A one-dimensional cluster A₂BC with contact forces

The real line holds two bosons A of mass 3, one particle B of mass 5 and one particle C of mass 1. H = Σpᵢ²/2mᵢ + Σgᵢⱼδ(xᵢ − xⱼ) over six pairs (ħ = 1), where g(AA) = 0, g(AB) = 0, g(AC) = −2 and g(BC) = −3. Is A₂BC stable, and where is the bottom E of its spectrum?

Decimal bounds, including those on the margin of stability, are rounded outwards (lower ones down, upper ones up). Percentages come from the printed bounds.

A pair of reduced mass μ has the cusp exp(−κ|x|), with κ = −μg: κ(AA) = 0 × 3/2 = 0, κ(AB) = 0 × 15/8 = 0, κ(AC) = 2 × 3/4 = 3/2 and κ(BC) = 3 × 5/6 = 5/2. So AC is bound at −½ × 3/2 × 2 = −3/2 and BC is bound at −½ × 5/2 × 3 = −15/4.

Hall–Post: the internal kinetic energy is the sum of the pairs' relative ones with weights (mᵢ + mⱼ)/12, and each weight divides that pair's energy. That gives E ≥ −2 × (3/2)/(1/3) − (15/4)/(1/2) = −33/2 = −16.5000.

Barta: E is at least the least Hψ/ψ of any positive ψ. The product ψ of the six cusps cancels every δ, and decays in each gap at the rate a = Σκ of the pairs spanning it. With vᵢ = −∂ᵢ ln ψ/mᵢ, the six orderings up to reflection have
ordering | a | v | Hψ/ψ = −Σ½mv² | probability
AABC | 3/2, 3, 11/2 | −1/2, −1/2, −1/2, 11/2 | −3/8 − 3/8 − 5/8 − 121/8 = −33/2 | 5/44
AACB | 3/2, 3, 5/2 | −1/2, −1/2, 1/2, 1/2 | −3/8 − 3/8 − 1/8 − 5/8 = −3/2 | 1/4
ABAC | 3/2, 4, 11/2 | −1/2, −1/2, −1/2, 11/2 | −3/8 − 5/8 − 3/8 − 121/8 = −33/2 | 15/176
ABCA | 3/2, 4, 3/2 | −1/2, −1/2, 5/2, 1/2 | −3/8 − 5/8 − 25/8 − 3/8 = −9/2 | 5/16
ACAB | 3/2, 4, 5/2 | −1/2, −5/2, 1/2, 1/2 | −3/8 − 25/8 − 3/8 − 5/8 = −9/2 | 3/16
BAAC | 5/2, 4, 11/2 | −1/2, −1/2, −1/2, 11/2 | −5/8 − 3/8 − 3/8 − 121/8 = −33/2 | 9/176
The least value, in AABC, ABAC and BAAC, proves E ≥ −33/2 = −16.5000. The probabilities go as 1/Πa, and averaging gives E ≤ −27/4 = −6.7500.

The v need not be a gradient. Squaring ∂ᵢ + mᵢvᵢ proves E ≥ −max Σ½mv² whenever the separation speeds of two neighbours, before and after their exchange, add up to at least −2g: 0 for AA, 0 for AB, 4 for AC and 6 for BC. The optimum rounds to this, with v reversed and negated in mirror images.
ordering | v | Σ½mv²
AABC | −0.45, −0.45, −0.28, 4.09 | 9.16755
AACB | −1.16, −1.16, −0.2, 1.43 | 9.16905
ABAC | −0.38, −0.31, −0.48, 4.09 | 9.1665
ABCA | −0.92, −0.83, 2.17, 1.6 | 9.1863
ACAB | −1.61, −2.11, 0.93, 0.84 | 9.17555
BAAC | −0.33, −0.4, −0.4, 4.1 | 9.15725
In ABAC, for instance, AB has 0.07 − 0.07 = 0 with BAAC, BA has −0.17 + 0.17 = 0 with AABC and AC has 4.57 − 0.57 = 4 with ABCA. Hence E ≥ −9.1863.

For an upper bound, let the rate in a gap depend freely on the two groups that it separates: a = 2.8 for A–ABC, 4.3 for B–A₂C, 4.5 for C–A₂B, 4.4 for A₂–BC and 5.1 for AB–AC.
ordering | probability | v | Σ½mv² | contacts Σga
AABC | 0.1736 | −14/15, −8/15, −0.02, 4.5 | 11.86 | −13.5
AACB | 0.1817 | −14/15, −8/15, 0.1, 0.86 | 3.587 | −8.8 − 12.9 = −21.7
ABAC | 0.1498 | −14/15, −0.46, 0.2, 4.5 | 12.02 | −9
ABCA | 0.2407 | −14/15, −0.46, 2.3, 14/15 | 5.787 | −15.3 − 5.6 = −20.9
ACAB | 0.1567 | −14/15, −2.3, 4/15, 0.86 | 5.907 | −5.6 − 10.2 = −15.8
BAAC | 0.0975 | −0.86, −4/15, 0.2, 4.5 | 12.14 | −9
The unrounded entries give E ≤ −8.0048, and sums of 3, 8 and 24 such functions, with identical particles told apart and then symmetrized, give −8.1318, −8.2392 and −8.2825 (1.4 s).

Against E ≤ −8.2825, relative gaps are 99% for Hall–Post, 99% for Barta and 11% for the unrounded v, whose bound is −9.1704 (20 ms). Uncertified, the optimum's multipliers (and the trial state) give probability 0.184 (0.233) to ABCA, 0.213 (0.184) to AABC and 0.215 (0.165) to ABAC, the trial state's three likeliest orderings, while ⟨δ⟩ is 1.13 (1.43) for AA, 1.33 (1.74) for AB, 2.32 (2.01) for AC and 3.02 (2.85) for BC.

The same bound on the fragments gives thresholds of at least −6.3387 for A + ABC, −15/4 for A₂ + BC, at least −3.6114 for B + A₂C, −3/2 for AB + AC and 0 for C + A₂B. So A₂BC is stable, by at least 1.9438, or about 23% of |E|.